Ground-state bootstrap of a Kerr oscillator with two- and three-photon driving

A bosonic mode a has, with no cut-off on the number of quanta,
  H = a†²a² − 6a†a + 3(a†² + a²) − 0.5(a†³ + a³).
Bound its lowest eigenvalue E₀ on both sides.

Bounds, including derived ones, are rounded outwards (lower ones down, upper ones up). Widths and growth factors come from the printed numbers, and keep two significant digits.

Means are taken in a ground state, averaged over complex conjugation, so they are real. The equation of motion is
  [a, H] = 2a†a² − 1.5a†² + 6a† − 6a
For y(m, n) = ⟨a†ᵐaⁿ⟩, stationarity is the recursion
  2(m − n) y(m + 1, n + 1) + 1.5n y(m + 2, n − 1) − 1.5m y(m − 1, n + 2) − 6n y(m + 1, n − 1) + (m − n)(m + n − 7) y(m, n) + 6m y(m − 1, n + 1) + 1.5n(n − 1) y(m + 1, n − 2) − 1.5m(m − 1) y(m − 2, n + 1) − 3n(n − 1) y(m, n − 2) + 3m(m − 1) y(m − 2, n) + 0.5n(n − 2)(n − 1) y(m, n − 3) − 0.5m(m − 2)(m − 1) y(m − 3, n) = 0
Some of its first cases, as ⟨[O, H]⟩ = 0, are
  O = a: 2⟨a†a²⟩ − 1.5⟨a²⟩ = 0
  O = a²: 4⟨a†a³⟩ − 3⟨a†a²⟩ − 10⟨a²⟩ + 12⟨a†a⟩ − 3⟨a⟩ + 6 = 0
  O = a†a²: 2⟨a†²a³⟩ + 1.5⟨a⁴⟩ − 3⟨a†a³⟩ − 6⟨a³⟩ + 8⟨a†a²⟩ − 3⟨a²⟩ + 6⟨a⟩ = 0
  O = a³: 6⟨a†a⁴⟩ − 4.5⟨a†²a²⟩ − 12⟨a³⟩ + 18⟨a†a²⟩ − 9⟨a†a⟩ + 18⟨a⟩ − 3 = 0
No operator lowers the ground energy, so ⟨O†[H, O]⟩ ≥ 0:
  O = a: −2⟨a†²a²⟩ + 1.5⟨a³⟩ − 6⟨a²⟩ + 6⟨a†a⟩ ≥ 0
  O = a†: 2⟨a†²a²⟩ − 1.5⟨a³⟩ + 6⟨a²⟩ − 2⟨a†a⟩ − 6 ≥ 0
  O = a†a: 4.5⟨a³⟩ − 12⟨a²⟩ ≥ 0
  O = a²: −4⟨a†³a³⟩ + 3⟨a†a⁴⟩ − 12⟨a†a³⟩ + 10⟨a†²a²⟩ + 3⟨a³⟩ − 6⟨a²⟩ ≥ 0
  O = a†²: 4⟨a†³a³⟩ − 3⟨a†a⁴⟩ + 12⟨a†a³⟩ + 14⟨a†²a²⟩ − 9⟨a³⟩ + 30⟨a²⟩ − 16⟨a†a⟩ − 20 ≥ 0

For a short certificate, H equals −46.8 + v†Gv, where the positive pivots of G's Gaussian elimination show that it is a sum of squares:
  v = (a², a†a, a, a†, 1), G = [0.549, 0, 0.213, −0.5, 3.15; 0, 0.451, −0.121, −0.092, −3.55; 0.213, −0.121, 0.151, −0.15, 2.21; −0.5, −0.092, −0.15, 0.498, −2.118; 3.15, −3.55, 2.21, −2.118, 46.302], pivots ≈ 0.55, 0.45, 0.036, 0.013, 0.25
So E₀ ≥ −46.8.

By themselves, squares O†O with O above degree 2 add nothing, since their leading terms can't cancel. They count in the rows that impose both ⟨O†O⟩ ≥ 0 and ⟨O†[H, O]⟩ ≥ 0. The table has the least and greatest ⟨H⟩ that the constraints allow, for all O up to a degree, from exactly checked semidefinite duals. The width between them is relative to 0.285, the best upper bound's gain over the best coherent state, whose energy is about −42.483.

constraints | free moments | lower | upper | width | seconds
squares only | 8 | −44.016 | none | — | 0.01
both, degree 2 | 8 | −43.514 | −15.718 | 98 | 0.03
both, degree 3 | 11 | −42.801 | −40.989 | 6.4 | 0.05
both, degree 4 | 14 | −42.76862 | −42.747 | 0.076 | 0.08
both, degree 5 | 17 | −42.7683595 | −42.768312 | 1.7×10⁻⁴ | 0.2
both, degree 6 | 20 | −42.768358026 | −42.768313 | 1.6×10⁻⁴ | 0.5
both, degree 7 | 23 | −42.768358026 | −42.768315 | 1.5×10⁻⁴ | 0.7
both, degree 8 | 26 | −42.768358026 | −42.768358025 | 3.5×10⁻⁹ | 2

A trial state with 70 oscillator states gives E₀ ≤ −42.768358025. With constraints left out at degree 5, each bound's distance from the opposite end of the best interval, [−42.768358026, −42.768358025], grows by the factor in brackets:

restriction | lower | upper
O above degree 2 only annihilates | −42.894 (×85000) | −42.146 (×14000)
O above degree 2 has at most one creation operator | −42.782 (×9200) | −42.607 (×3500)
⟨O†[H, O]⟩ ≥ 0 only to degree 4, stationarity kept | −42.768372 (×9.5) | −42.76770 (×14)
⟨O†O⟩ only to degree 4 | −42.768380 (×15) | −42.768266 (×2.0)

With ⟨H⟩ at most the trial state's energy, the constraints bound other means, beside uncertified values.

mean of | certified at degree 5 | an optimum with squares only
a†a | [7.05115, 7.05116] | 7.21
a†²a² | [48.57594, 48.57597] | 49.16
a† + a | [−1.26467, −1.26466] | −1.38
a†² + a² | [−12.23478, −12.23476] | −12.01

The best coherent state, rounded to a = −0.7 + 2.6i, gives E₀ ≤ −42.410. The ratio ⟨a†²a²⟩/⟨a†a⟩² is in [0.9770, 0.9771], so the number distribution is narrower than Poisson's.